Bounds without integrals for a linear rotor in an axial field

A linear rotor has H = L² + V with V = −4 cos θ − 10 cos³θ, in units of its rotational constant. E₀ is its lowest energy. Enclose E₀ between the extremes of local energies.

The ground state has no node, so work among functions of θ alone. Here ∇²ψ = ψ″ + ψ′ cot θ, with weight sin θ. With c = cos θ ∈ [−1, 1], V = −10c³ − 4c.

The positive function φ = exp(−∫W dθ) has the local energy U = Hφ/φ = V + div W − W², where div W = W′ + W cot θ. Barta's inequality gives E₀ ≥ inf U. If φ has finite energy, its energy is an average of U, so E₀ ≤ sup U too.

With W = (bc + a) sin θ, U = b²c⁴ + (2ab − 10)c³ + (a² − b² + 3b)c² + (−2ab + 2a − 4)c − a² − b, and inf U is largest near a = 2.27 and b = 1.11. For W = (9c/8 + 9/4) sin θ,
  div W = 27c²/8 + 9c/2 − 9/8 and W² = −81c⁴/64 − 81c³/16 − 243c²/64 + 81c/16 + 81/16
  U = 81c⁴/64 − 79c³/16 + 459c²/64 − 73c/16 − 99/16
  U + 363/50 = (c − 3/4)²[(81/64)(c − 389/324)² + 3193/41472] + (1221/409600 − c/1024) ≥ 0
so E₀ ≥ −363/50 = −7.26.

The same form can make sup U small instead. For W = (13/2 − 7c/2) sin θ,
  div W = −21c²/2 + 13c + 7/2 and W² = −49c⁴/4 + 91c³/2 − 30c² − 91c/2 + 169/4
  U = 49c⁴/4 − 111c³/2 + 39c²/2 + 109c/2 − 155/4
  −6 − U = (c + 1)[(c − 5/6)²(4103/96 − 49c/4) + (147/32)(c − 103/126)²] ≥ 0
so E₀ ≤ −6. Here φ is smooth and bounded.

So −7.26 ≤ E₀ ≤ −6.00, a gap of 19% of the zero-point energy (6.77). Numerically (uncertified) E₀ ≈ −7.233. On the same scale the lower bound misses it by 0.40%, and the upper by 18%.